Enclosing the natural occupation numbers of the methaniminium ion

The methaniminium ion, H₂CNH₂⁺, has the twofold axis z pointing from C to N, and its two ends twisted by τ from the planar (yz) form. It has C–H = 1.10 Å, C–N = 1.28 Å, N–H′ = 1.03 Å, ∠HCN = 120°, ∠H′NC = 122° and τ = 0°. Ĥ is the Coulomb Hamiltonian of 10 electrons (6 more are frozen) in 8 orbitals: 4a₁² 1b₂² 5a₁² 2b₂² 1b₁² of Hartree–Fock (RHF) in cc-pVDZ, and the span of their 3 most occupied MP2 natural virtuals. Its rounded integrals define a finite-basis problem, not the continuum one. Energies are in mEh, with totals counted from E(RHF) = −94.394 Eh. The Fock levels are 4a₁ −1170, 1b₂ −1022 (48% on N), 5a₁ −963 (41% on C), 2b₂ −832, 1b₁ −777 (72% on N), 2b₁ 7 (69% on C), 3b₂ 481 (57% on H′) and 6a₁ 546. Percentages are uncertified weights of orbitals on sets of like atoms and, below, of vectors in excitations i → a of the RHF determinant (only the largest are listed).

ψ is the lowest of 326 ¹A₁ states (in C₂v), and n₁ ≥ … ≥ n₈ are the eigenvalues of its spin-summed one-electron density matrix. Given sharp floors L under its energy and β under the next level, bound them from the energies E and occupations of trial states φ: configuration interaction truncated by excitation rank. Bounds are rounded outwards. Widths are taken from the printed bounds; other table entries, intermediate steps and diagnostics use unrounded values.

As an exception, sums of occupations come from their rounded bounds. The margin (±) from Weyl's inequality is rounded up.

The second ¹A₁ level (89% 1b₁ → 2b₁), rounded down, is β = 448. A verified Cholesky factorization of Ĥ − β plus a rank-one term proves that only ψ lies below it (this step needs the whole matrix, and is not timed below). A converged Temple bound gives L ≈ −69.717. By Eckart, the angle between φ and ψ has sin²θ ≤ (E − L)/(β − L). Half of any orbital's occupation is a probability, sin²α, and no measurement separates two states by more than their angle, so α moves by at most θ. By min–max this holds for each n_k.

CISD lies 2.2228 above L, so θ ≤ arcsin √(2.2228/517.717) ≈ 0.06558. Its n₆ = 0.0460 has α = 0.1523, so ψ's lies between 2 sin²(0.1523 − θ) and 2 sin²(0.1523 + θ), in [0.015, 0.094]. Its n₅ = 1.9556 has α = 1.4212, so ψ's lies between 2 sin²(1.4212 − θ) and 2 sin²(1.4212 + θ), in [1.908, 1.986]. Weyl's inequality with the trace distance gives only n₆ = 0.0460 ± 0.132, which does not even prove it positive. The last column divides by the uncertified true n₆ = 0.0503.
φ | dimension | ms to find φ | E − L | θ ≤ | true θ (uncertified) | n₅ of φ | of ψ | n₆ of φ | of ψ | width/n₆
RHF | 1 | <0.1 | 69.7 | 0.376 | 0.20 | 2 | [1.730, 2] | 0 | [0, 0.270] | 5.4
CISD | 43 | 0.6 | 2.22 | 0.0656 | 0.026 | 1.9556 | [1.908, 1.986] | 0.0460 | [0.015, 0.094] | 1.6
CISDT | 127 | 1 | 1.99 | 0.0620 | 0.024 | 1.9551 | [1.911, 1.985] | 0.0467 | [0.016, 0.092] | 1.5
CISDTQ | 249 | 5 | 0.0152 | 0.00543 | 0.0017 | 1.9515 | [1.9481, 1.9548] | 0.0503 | [0.0469, 0.0538] | 0.14
CISDTQ5 | 308 | 7 | 0.0112 | 0.00466 | 0.0014 | 1.9515 | [1.9485, 1.9544] | 0.0503 | [0.0473, 0.0533] | 0.12

With CISDTQ5's θ ≤ 0.00466:
occupation | φ's natural orbital | in φ | α | in ψ
n₁ | 76% 2b₂ | 1.9994 | 1.5537 | [1.99905, 1.99970]
n₂ | 69% 4a₁ | 1.9983 | 1.5412 | [1.9976, 1.9988]
n₃ | 76% 1b₂ | 1.9868 | 1.4893 | [1.9852, 1.9883]
n₄ | 69% 5a₁ | 1.9847 | 1.4833 | [1.9830, 1.9864]
n₅ | 100% 1b₁ | 1.9515 | 1.4144 | [1.9485, 1.9544]
n₆ | 100% 2b₁ | 0.0503 | 0.1592 | [0.0473, 0.0533]
n₇ | 100% 6a₁ | 0.0155 | 0.0881 | [0.0138, 0.0172]
n₈ | 100% 3b₂ | 0.0136 | 0.0825 | [0.0120, 0.0152]

The weak occupations, from n₆ on, add up to [0.073, 0.086], while 10 less the others gives [0.072, 0.087]. Between 0.02 and 1.98, a common rule for choosing active orbitals, lie n₅ to n₆, and provably no others. Lowering L by 0.1 would widen n₆ to [0.041, 0.060], by 1 to [0.026, 0.082] and by 10 to [0.0008, 0.1718].

Varying C–N, with new orbitals, CISDTQ5 gives:
C–N | E − L | β − L | θ ≤ | n₅ of φ | of ψ | n₆ of φ | of ψ
1.10 Å | 0.00854 | 659 | 0.00360 | 1.9645 (1b₁) | [1.9625, 1.9664] | 0.0371 (2b₁) | [0.0352, 0.0391]
1.28 Å | 0.0112 | 518 | 0.00466 | 1.9515 (1b₁) | [1.9485, 1.9544] | 0.0503 (2b₁) | [0.0473, 0.0533]
1.50 Å | 0.0214 | 391 | 0.00740 | 1.9329 (1b₁) | [1.927, 1.939] | 0.0687 (2b₁) | [0.063, 0.075]
1.70 Å | 0.0378 | 312 | 0.0111 | 1.9199 (1b₁) | [1.911, 1.929] | 0.0811 (2b₁) | [0.072, 0.090]
2.00 Å | 0.0446 | 298 | 0.0123 | 1.9128 (5a₁) | [1.902, 1.923] | 0.0915 (6a₁) | [0.081, 0.102]

So n₆ rises at each step up to 1.50 Å.